A conformal image of the disc, of degree 11 and with twofold symmetry

The region is the image of |z| < 1 under f = z + 2z³/9 + 2z⁵/15 + 2z⁷/21 + 2z⁹/27 + z¹¹/33. Bound the lowest eigenvalue λ of the continuum −∇² with a hard wall.

Bounds are rounded outwards (lower ones down, upper ones up). Gaps and percentages come from the printed bounds.

Here f′ = 1 + 2z²/3 + 2z⁴/3 + 2z⁶/3 + 2z⁸/3 + z¹⁰/3. As (1 − z²)f′ = 1 − z²/3 − z¹⁰/3 − z¹²/3 has a positive real part, f is close-to-convex and so one-to-one (Kaplan). Pulled back to the disc, with z = r exp(iθ), the problem is −∇²ψ = λ|f′|²ψ. The area is π(1 + 4/27 + 4/45 + 4/63 + 4/81 + 1/99) ≤ 1.36002π, so with j = 2.4048255…, Faber–Krahn gives λ ≥ j²/1.36002 ≥ 4.252. The trial state 1 − r² gives λ ≤ 1/(1/6 + 1/135 + 2/945 + 1/1134 + 2/4455 + 1/15444) ≤ 5.632. The torsion function solves −∇²w₁ = |f′|² term by term:

source | term of w₁ | ∫source×w₁/π
1 | (1 − r²)/4 | 0.14139
4r⁴/9 | (1 − r⁶)/81 | 0.01100
4r⁸/9 | (1 − r¹⁰)/225 | 0.00452
4r¹²/9 | (1 − r¹⁴)/441 | 0.00247
4r¹⁶/9 | (1 − r¹⁸)/729 | 0.00155
r²⁰/9 | (1 − r²²)/4356 | 0.00027
4r²/3 × cos 2θ | (r² − r⁴)/9 × cos 2θ | 0.00944
8r⁶/9 × cos 2θ | 2(r² − r⁸)/135 × cos 2θ | 0.00267
8r¹⁰/9 × cos 2θ | 2(r² − r¹²)/315 × cos 2θ | 0.00148
8r¹⁴/9 × cos 2θ | 2(r² − r¹⁶)/567 × cos 2θ | 0.00095
4r¹⁸/9 × cos 2θ | (r² − r²⁰)/891 × cos 2θ | 0.00033
4r⁴/3 × cos 4θ | (r⁴ − r⁶)/15 × cos 4θ | 0.00245
8r⁸/9 × cos 4θ | 2(r⁴ − r¹⁰)/189 × cos 4θ | 0.00091
8r¹²/9 × cos 4θ | 2(r⁴ − r¹⁴)/405 × cos 4θ | 0.00058
4r¹⁶/9 × cos 4θ | (r⁴ − r¹⁸)/693 × cos 4θ | 0.00020
4r⁶/3 × cos 6θ | (r⁶ − r⁸)/21 × cos 6θ | 0.00088
8r¹⁰/9 × cos 6θ | 2(r⁶ − r¹²)/243 × cos 6θ | 0.00037
4r¹⁴/9 × cos 6θ | (r⁶ − r¹⁶)/495 × cos 6θ | 0.00013
4r⁸/3 × cos 8θ | (r⁸ − r¹⁰)/27 × cos 8θ | 1/2970
4r¹²/9 × cos 8θ | (r⁸ − r¹⁴)/297 × cos 8θ | 0.00008
2r¹⁰/3 × cos 10θ | (r¹⁰ − r¹²)/66 × cos 10θ | 0.00004

The last column adds up to m₁ ≤ 0.18205. The disc with the same torsional rigidity πm₁ has a lower level (Kohler-Jobin), so λ ≥ j²/√(8m₁) ≥ 4.7921. Iterate −∇²wₙ₊₁ = |f′|²wₙ exactly, with mₙ = ∫|f′|²wₙ/π and m₀ = area/π. Then wₙ has the energy m₂ₙ₋₁/m₂ₙ, an upper bound, and the variance m₂ₙ₋₂/m₂ₙ − (m₂ₙ₋₁/m₂ₙ)². From below, Payne–Rayner's (∫ψ)² ≥ (4π/λ)∫ψ² gives λ²ⁿ⁺¹ ≥ 4/m₂ₙ, and Temple can use λ₂ ≥ 8.5, twice Faber–Krahn's bound (Krahn–Szegő).

n | m₂ₙ₋₁ | m₂ₙ | variance | Payne–Rayner | Temple | upper | Temple's gap/upper | time so far
1 | 0.182042 | 0.0326688 | 10.58 | 4.9656 | 1.958 | 5.573 | 65% | 7 ms
2 | 0.00608978 | 0.00114542 | 0.255 | 5.1123 | 5.236 | 5.317 | 1.5% | 50 ms
3 | 0.000216019 | 4.07762×10⁻⁵ | 0.025 | 5.1652 | 5.2898 | 5.2977 | 0.15% | 0.2 s

The best mixtures of the first two, three and four iterates put λ in [5.256, 5.303], [5.2941, 5.2952] and [5.295122, 5.295127]. Against the last upper bound, Faber–Krahn is 20% too low, and Kohler-Jobin 9.5%.